Freezing one spin at a time: a lower bound for a 12-site piece of the triangular lattice in the Hubbard model

The sites, with one orbital each, lie on a triangular grid:

     1
   2   3       4   5
 6   7   8   9  10
          11
        12

The 18 nearest-neighbour bonds are 1–2–3, 4–5, 6–7–8–9–10, 11–12, 1–3, 2–6, 2–7, 3–7, 3–8, 4–9, 4–10, 5–10, 8–11 and 9–11. The Hamiltonian is H = −t Σ hᵢⱼ + U Σ nᵢ↑nᵢ↓, where hᵢⱼ = Σσ (c†ᵢσ cⱼσ + h.c.) hops along a bond. Here t = 1 and U = 6, so energies are in units of t.

We bound E₀, the lowest energy of this finite lattice model with 10 electrons, from below using only 12×12 matrices.

Bounds are rounded outwards (lower ones down, upper ones up), unless marked “about”. Gaps and percentages come from the printed numbers.

The one-electron levels are −3.3990, −2.7343, −1.6557, −0.6180, −0.4405, 0.1308, 0.8885, 1, 1.4108, 1.6180, 1.7994 and 2, so 10 free electrons close a shell below a gap of 0.5713. Minimizing the one-body part and the interaction separately gives about −17.70. From above, the best determinant found, with Sᶻ = 1, gives −8.158 and a Lanczos vector of spin 0 over 627,264 determinants gives E₀ ≤ −10.166, a correlation energy of 2.008.

Every multiplet has a state with five electrons of each spin. Write H = H↑ + H↓, where H↑ has the up spins' one-body terms and half of the interaction. The down electrons don't move in H↑ (a Falicov–Kimball model), so its minimum is found by freezing them on five sites, raising those by 3, and filling the lowest five levels. H↓ has the same minimum. There are 792 patterns, in 356 symmetry classes, and all were bounded in interval arithmetic in 0.01 s. These are the lowest eight and the highest two. A bond is cut if just one of its ends holds a frozen electron.

frozen on | equivalent patterns | bonds cut | moving electrons there | energy ≥
{2, 4, 5, 9, 12} | 2 | 10 | 0.54 | −5.7112
{3, 4, 5, 6, 9} | 4 | 11 | 0.56 | −5.6516
{3, 4, 5, 9, 12} | 4 | 10 | 0.56 | −5.6350
{3, 4, 5, 7, 9} | 2 | 11 | 0.61 | −5.6302
{2, 3, 4, 5, 6} | 4 | 9 | 0.55 | −5.6223
{3, 4, 5, 6, 11} | 4 | 12 | 0.53 | −5.6077
{2, 3, 4, 5, 9} | 4 | 11 | 0.63 | −5.6010
{2, 4, 10, 11, 12} | 1 | 10 | 0.50 | −5.5847
{1, 6, 8, 9, 11} | 1 | 9 | 0.74 | −4.3683
{1, 3, 8, 9, 11} | 2 | 7 | 0.81 | −4.3032

With {2, 4, 5, 9, 12} frozen, the filled levels are −2.937, −1.512, −0.839, −0.618 and 0.195, and the next is 1.455. Before rounding, the filled levels add up to the table's first energy, so E₀ ≥ 2×(−5.7112) = −11.4224. That closes 83% of the distance from −17.70 to the upper bound and leaves 63% of the correlation energy.

Nothing yet makes the frozen and the moving electrons share one density, as the two spins do at Sᶻ = 0 in any multiplet. Adding Σ wᵢ(nᵢ↑ − nᵢ↓) to H↑ and subtracting it from H↓ leaves H unchanged, and keeps the halves mirror images. A moving electron now pays wᵢ and a frozen one −wᵢ. The table gives mean densities per spin and site for the pattern above, each rounded on its own, and tuned values of w, with w₁ = 0.

equivalent sites | frozen | moving | trial state | w
1, 6 | 0 | 0.74 | 0.44 | 0
2 | 1 | 0.14 | 0.35 | −0.04
3, 7 | 0 | 0.49 | 0.40 | −0.03
4, 10 | 1/2 | 0.42 | 0.37 | −0.18
5 | 1 | 0.09 | 0.44 | −0.09
8 | 0 | 0.53 | 0.42 | 0.01
9 | 1 | 0.14 | 0.40 | −0.06
11 | 0 | 0.75 | 0.47 | 0.02
12 | 1 | 0.06 | 0.49 | 0.01

lowest patterns now | bonds cut | filled levels' sum ≥ | Σw over the pattern | energy ≥
{2, 4, 5, 9, 12} | 10 | −5.8941 | −0.36 | −5.5341
{2, 5, 8, 9, 12} | 13 | −5.7034 | −0.17 | −5.5334
{3, 4, 6, 8, 12} | 12 | −5.7205 | −0.19 | −5.5305
{3, 4, 6, 11, 12} | 11 | −5.7103 | −0.18 | −5.5303
{2, 3, 5, 9, 12} | 13 | −5.7392 | −0.21 | −5.5292
{1, 3, 4, 6, 11} | 12 | −5.7165 | −0.19 | −5.5265

So E₀ ≥ 2×(−5.5341) = −11.0682, and the gap shrinks by 28%, to 45% of the correlation energy. For other U and electron numbers N the same steps give:

U | N | a lowest pattern at w = 0 | bonds cut | E₀ ≥ | with tuned w | E₀ ≤ (determinant)
−4 | 10 | {1, 4, 6, 8, 12} | 12 | −30.131 | −29.783 | −27.544
0.5 | 10 | {2, 4, 5, 9, 10} | 6 | −16.911 | −16.670 | −16.601
2 | 10 | {2, 3, 4, 5, 9} | 11 | −14.800 | −14.294 | −13.360
4 | 10 | {2, 4, 5, 9, 12} | 10 | −12.742 | −12.329 | −10.116
8 | 10 | {2, 4, 5, 9, 12} | 10 | −10.508 | −10.193 | −7.000
16 | 10 | {3, 4, 6, 11, 12} | 11 | −8.724 | −8.409 | −5.112
6 | 4 | {11, 12} | 2 | −11.984 | −11.058 | −10.028
6 | 6 | {1, 6, 12} | 5 | −14.466 | −12.934 | −11.021
6 | 8 | {3, 5, 6, 12} | 9 | −13.558 | −13.052 | −10.493
6 | 12 | {2, 3, 4, 7, 10, 11} | 13 | −7.983 | −7.223 | −4.362
6 | 14 | {2, 3, 4, 7, 8, 9, 10} | 8 | 0.379 | 1.609 | 4.589
6 | 16 | {1, 2, 3, 6, 7, 8, 9, 11} | 3 | 11.582 | 12.902 | 15.173